N-representability conditions beyond T1 and T2: one C≡C bond of difluoroacetylene

Difluoroacetylene (C₂F₂, SMILES FC#CF, with its heavy atoms numbered from the left). It lies in the xy plane. Bond lengths in Å: C2–C3 1.20. We keep 6 electrons in 6 atom-centred combinations of RHF/6-31G orbitals, and freeze the other 24. They are 1 = sp(C2→C3), 2 = sp(C3→C2), 3 = pz(C2), 4 = pz(C3), 5 = p(C2), 6 = p(C3).

H = Σ h_pq E_pq + ½ Σ (pq|rs)(E_pq E_rs − δ_qr E_ps), where E_pq = a_p†a_q + b_p†b_q, and a and b annihilate up and down electrons. Our bounds are for this finite model, defined by these rounded integrals, with h_pq = h_qp, (pq|rs) = (qp|rs) = (rs|pq) and all others zero. Repulsion integrals under 3 were replaced by their mean field. All energies are in millihartree.
h11 = −3059, h22 = −3059, h33 = −2705, h44 = −2705, h55 = −2701, h66 = −2701, h12 = −842, h15 = −29, h16 = −44, h25 = 44, h26 = 29, h34 = −207, h56 = −198
(11|11) = 855, (11|22) = 594, (11|33) = 652, (11|44) = 444, (11|55) = 646, (11|66) = 440, (22|22) = 855, (22|33) = 444, (22|44) = 652, (22|55) = 440, (22|66) = 646, (33|33) = 642, (33|44) = 359, (33|55) = 575, (33|66) = 347, (44|44) = 642, (44|55) = 347, (44|66) = 575, (55|55) = 649, (55|66) = 352, (66|66) = 649
(12|12) = 14, (13|13) = 94, (14|14) = 5, (15|15) = 90, (16|16) = 6, (23|23) = 5, (24|24) = 94, (25|25) = 6, (26|26) = 90, (34|34) = 6, (35|35) = 36, (46|46) = 36, (56|56) = 6
(11|12) = 9, (11|15) = −4, (11|16) = 21, (11|25) = −5, (11|26) = 4, (11|34) = 4, (11|56) = 4, (22|12) = 9, (22|15) = −4, (22|16) = 5, (22|25) = −21, (22|26) = 4, (22|34) = 4, (22|56) = 4, (33|12) = −3, (33|16) = 15, (33|25) = 4, (33|34) = −3, (33|56) = −3, (44|12) = −3, (44|16) = −4, (44|25) = −15, (44|34) = −3, (44|56) = −3, (55|12) = −4, (55|15) = 20, (55|16) = 16, (55|25) = 8, (55|26) = 4, (55|34) = −4, (55|56) = −4, (66|12) = −4, (66|15) = −4, (66|16) = −8, (66|25) = −16, (66|26) = −20, (66|34) = −4, (66|56) = −4
(12|34) = 6, (12|56) = 6, (13|14) = 10, (13|23) = 9, (13|24) = 30, (13|35) = 11, (13|36) = 3, (14|23) = 3, (14|24) = 9, (15|16) = 9, (15|25) = 8, (15|26) = 29, (16|25) = 3, (16|26) = 8, (23|24) = 10, (24|45) = −3, (24|46) = −11, (25|26) = 9, (34|56) = 4, (35|46) = 4

We want a narrow window on the energy E of the lowest singlet. What should we reach for if even the three-index conditions T1 and T2 aren't enough? The variational 2-RDM (two-electron reduced density matrix) lower bound, or bootstrap, is a semidefinite program. Its unknowns are the one- and two-body moments (expectation values), and it minimizes ⟨H⟩ under conditions that the true state meets. The moments that it finds, the minimizer, need not be those of any state. They can be taken real, and averaged over spin rotations and the changes of orbitals' signs that leave H unchanged. We start with the sum rules ⟨N⟩ = 6, ⟨E_pq N⟩ = 6⟨E_pq⟩ and ⟨S²⟩ = 0, and with ⟨O†O⟩ ≥ 0 for every O that removes two electrons (the P condition), adds two (Q) or moves one (G). Once we have added the three-index conditions, we set a target for the gap. At each step we try several further conditions, and keep the cheapest that meets the target, or else the cheapest that gains at least three quarters as much as the best.

For orbital 1, say, α1 = a1†a1, β1 = b1†b1, α1′ = 1 − α1, n1 = E11, q1 = n1 − 1, and S1 is its spin. A configuration lists the number of electrons in each orbital. The upper bound comes from a trial state, here the lowest singlet eigenvector, at −11892.050. Its main configurations, with their weights rounded down, are 111111 21.3%, 201111 9.0%, 021111 9.0%, 112011 5.9%, 110211 5.9%, 111120 5.6%. Numbers are computed in floating point unless they are called proved. Proved bounds are rounded outwards. Unproved energies and gains can be off by 1 in their last digit, as we round them so that they add up. Working uses the printed numbers, an expectation value given without working uses the unrounded moments, and a 0 may be a small number rounded.

P, Q and G give −11895.722, which leaves a gap of 3.672. We show a few of the moments, rounded, in units of 10⁻⁴. We mostly pick ones that differ a lot from the trial state's, or that a test below depends on.
moment | meaning | trial state | minimizer
S3·S5 | spin correlation of pz(C2) and p(C2) | 287 | 354
S3·S6 | spin correlation of pz(C2) and p(C3) | −318 | −410
S4·S5 | spin correlation of pz(C3) and p(C2) | −318 | −410
S4·S6 | spin correlation of pz(C3) and p(C3) | 287 | 354
E31² | a pair from sp(C2→C3) to pz(C2) | −109 | −166
E42² | a pair from sp(C3→C2) to pz(C3) | −109 | −166
E61E52 | electrons from sp(C2→C3) to p(C3) and from sp(C3→C2) to p(C2) | 160 | 232
Against the trial state, the minimizer changes the terms of H that move no electrons by −9.25. Among the others, it saves most on moving a pair from sp(C2→C3) to pz(C2) (−0.53), then a pair from sp(C3→C2) to pz(C3) (−0.53), then a pair from sp(C2→C3) to p(C2) (−0.48).

Erdahl's T1 condition is ⟨O†O + OO†⟩ ≥ 0 for any sum O of products of three annihilators. The three-body terms cancel. T2 is like T1, but for products of a creator followed by two annihilators. The negative eigenvalues of the whole T1 matrix, over spin orbitals, add up to −419 in those units, with most weight on products of the orbitals 123 (6%), 124 (6%), 356 (5%) and 456 (5%). Those of T2 add up to −1939, led by 5†36 (2%), 6†45 (2%), 3†12 (2%) and 4†12 (2%).

To find the numbered tests, we scan thousands of simple inequalities at the minimizer, and pick a few that it breaks, favouring short ones with a large estimated gain.

(1) This tests the amplitude for moving two electrons from sp(C2→C3) and sp(C3→C2) to p(C2) and p(C3) with the T1 operators u = a1a2a4 and v = a4a5a6, writing (u,v) for ⟨u†v + vu†⟩.
(u,u) = ⟨α1α2α4 + α1′α2′α4′⟩ = ⟨¼ + ¼ q1q2 + ¼ q1q4 + ¼ q2q4 + ⅓ S1·S2 + ⅓ S1·S4 + ⅓ S2·S4⟩ = 2500 + ¼(−4617) + ¼(402) + ¼(−402) + ⅓(−3987) + ⅓(−221) + ⅓(208) ≈ 12.4
(v,v) = ⟨α4α5α6 + α4′α5′α6′⟩ = ⟨¼ + ¼ q4q5 + ¼ q4q6 + ¼ q5q6 + ⅓ S4·S5 + ⅓ S4·S6 + ⅓ S5·S6⟩ = 2500 + ¼(1009) + ¼(−1009) + ¼(−3693) + ⅓(−410) + ⅓(354) + ⅓(−4637) ≈ 12.4
(u,v) = ⟨a5†a6†a2a1⟩ = ⟨⅙ E51E62 − ⅙ E61E52⟩ = ⅙(131) − ⅙(232) ≈ −16.8
For O = u + v, (O,O) = 12.4 + 12.4 + 2(−16.8) = −8.8, which is impossible. The trial state gives 1.2.

T2′ extends T2 by letting each of its two squares add its own single annihilators, on any of the same orbitals, to O.
Adding all of T1, which costs 2695, leaves 2.236. Adding all of T2′ as well, which costs 30201, leaves 0.535.

Step 1. Together they give −11892.585, which leaves a gap of 0.535. We set a target of 0.02.
moment | meaning | trial state | minimizer
q3q6 | excess electrons in pz(C2) times excess electrons in p(C3) | 917 | 937
S3·S6 | spin correlation of pz(C2) and p(C3) | −318 | −326
S4·S5 | spin correlation of pz(C3) and p(C2) | −318 | −326
E31² | a pair from sp(C2→C3) to pz(C2) | −109 | −111
E43E65 | electrons from pz(C2) to pz(C3) and from p(C2) to p(C3) | 7485 | 7435
Against the trial state, the minimizer changes the terms of H that move no electrons by −1.67. Among the others, it saves most on moving two electrons from pz(C2) and p(C2) to pz(C3) and p(C3) (−0.04), then a pair from sp(C2→C3) to pz(C2) (−0.02), then a pair from sp(C3→C2) to pz(C3) (−0.02).

We can ask that a few orbitals have a positive reduced density matrix, with only the electron numbers and spins that the other orbitals can complete. Its higher moments are new unknowns, shared with any other condition on those orbitals. Three-positivity is ⟨O†O⟩ ≥ 0 for every O with terms of degree one and three, with the three-body moments as new unknowns.
A condition's cost is its number of Lagrange multipliers: one for an equation or inequality, and r(r + 1)/2 for each spin block with r rows, which makes 2034 for P, Q and G. Its least eigenvalue is that of its matrix at the current minimizer, in the moments' units, with a row for each distinct product of operators. Its gain is the rise in the bound when we add it and solve again. A density matrix has a row for each allowed state. Higher moments are chosen to make the least eigenvalue as large as possible, even where kept conditions share them.
To search for good orbitals for a type and size of condition, we find its least eigenvalue on up to 20 sets, and try those where it is lowest.
condition | cost | least eigenvalue | gain
density matrix of {1,2,4} | 105 | 0.10 | 0.000
density matrix of {1,3,5,6} | 860 | −0.09 | 0.186
density matrix of {2,3,4,6} | 860 | −0.09 | 0.181
density matrix of {2,4,5,6} | 860 | −0.09 | 0.186
density matrices of all triples | 2100 | 0.10 | 0.000
three-positivity on {1,4,5,6} | 5732 | −2.7 | 0.117
three-positivity on {1,3,4,5,6} | 21330 | −6.6 | 0.407
three-positivity on {2,3,4,5,6} | 21330 | −6.6 | 0.407
We keep three-positivity on {1,3,4,5,6}, and the gap falls to 0.128.

Step 2. The unit is now 10⁻⁵.
moment | meaning | trial state | minimizer
S1·S3 | spin correlation of sp(C2→C3) and pz(C2) | 1623 | 1637
S1·S4 | spin correlation of sp(C2→C3) and pz(C3) | −1732 | −1747
S2·S3 | spin correlation of sp(C3→C2) and pz(C2) | −1732 | −1746
E31² | a pair from sp(C2→C3) to pz(C2) | −1091 | −1124
E42² | a pair from sp(C3→C2) to pz(C3) | −1091 | −1125

The Brillouin conditions are ⟨[H, E_pq]⟩ = 0, which holds in any eigenstate.
condition | cost | least eigenvalue | gain
Brillouin conditions | 15 | – | 0.000
density matrix of {1,2,4} | 105 | 1.0 | 0.000
density matrix of {1,2,3,5} | 860 | −0.11 | 0.047
density matrix of {1,2,4,6} | 860 | −0.10 | 0.041
density matrix of {1,2,5,6} | 860 | −0.17 | 0.018
three-positivity on {1,2,4,6} | 5732 | −0.41 | 0.001
three-positivity on {1,2,3,4,5} | 21330 | −9.1 | 0.063
three-positivity on {1,2,3,4,6} | 21330 | −9.1 | 0.059
three-positivity on {2,3,4,5,6} | 21330 | −0.20 | 0.002
The last addition has cut the gain of three-positivity on {2,3,4,5,6} from 0.407 to 0.002. We keep three-positivity on {1,2,3,4,5}, and the gap falls to 0.065.

Step 3.
moment | meaning | trial state | minimizer
S1·S4 | spin correlation of sp(C2→C3) and pz(C3) | −1732 | −1745
S2·S3 | spin correlation of sp(C3→C2) and pz(C2) | −1732 | −1745
S2·S4 | spin correlation of sp(C3→C2) and pz(C3) | 1623 | 1634
E51² | a pair from sp(C2→C3) to p(C2) | −832 | −844
E62² | a pair from sp(C3→C2) to p(C3) | −832 | −856

condition | cost | least eigenvalue | gain
density matrix of {1,2,3} | 105 | 0.90 | 0.000
density matrix of {1,2,4,6} | 860 | −0.03 | 0.006
density matrix of {1,2,5,6} | 860 | −0.14 | 0.018
density matrix of {2,4,5,6} | 860 | −0.03 | 0.010
three-positivity on {1,2,5,6} | 5732 | −0.09 | 0.005
three-positivity on {1,2,3,4,6} | 21330 | −0.38 | 0.007
three-positivity on {1,2,3,5,6} | 21330 | −3.3 | 0.026
three-positivity on {1,2,4,5,6} | 21330 | −3.3 | 0.024
We keep three-positivity on {1,2,3,5,6}, and the gap falls to 0.039.

Step 4.
moment | meaning | trial state | minimizer
S2·S3 | spin correlation of sp(C3→C2) and pz(C2) | −1732 | −1739
S3·S6 | spin correlation of pz(C2) and p(C3) | −3179 | −3188
S4·S5 | spin correlation of pz(C3) and p(C2) | −3179 | −3188
E42² | a pair from sp(C3→C2) to pz(C3) | −1091 | −1104
E62² | a pair from sp(C3→C2) to p(C3) | −832 | −841
Against the trial state, the minimizer changes the terms of H that move no electrons by −0.150. Among the others, it saves most on moving a pair from sp(C3→C2) to pz(C3) (−0.012), then a pair from sp(C3→C2) to p(C3) (−0.008), then a pair from sp(C2→C3) to pz(C2) (−0.005).

condition | cost | least eigenvalue | gain
density matrix of {1,2,4} | 105 | 0.86 | 0.000
density matrix of {1,2,4,6} | 860 | −0.01 | 0.004
density matrix of {1,2,5,6} | 860 | 0 | 0.003
density matrix of {2,4,5,6} | 860 | −0.01 | 0.006
three-positivity on {1,2,4,6} | 5732 | 0.56 | 0.000
three-positivity on {1,2,3,4,6} | 21330 | −0.07 | 0.004
three-positivity on {1,2,4,5,6} | 21330 | −0.09 | 0.004
We keep the density matrix of {2,4,5,6}, and the gap falls to 0.033.

We stop here, at our limit of four steps.

These four additions cost 64850, and fall short of the target. Leaving out each addition in turn would lose 0.045, 0.025, 0.022 and 0.006. With our additions but without T2′, the gap would be 0.039.

For the conditions that we kept, the Lagrange multipliers write H as a constant plus terms with nonnegative expectation values (a sum-of-squares certificate, too long to print). Rounding them and the trial state, checking in exact arithmetic and rounding the result outwards proves −11892.084 ≤ E ≤ −11892.050.
Evaluating the certificate in the trial state shows where the remaining gap is, rounded so as to add up: 0.005 in all of T2′, 0.008 in three-positivity on {1,3,4,5,6}, 0.011 in three-positivity on {1,2,3,4,5}, 0.007 in three-positivity on {1,2,3,5,6} and 0.002 in the density matrix of {2,4,5,6}. The other conditions have under 0.001 each.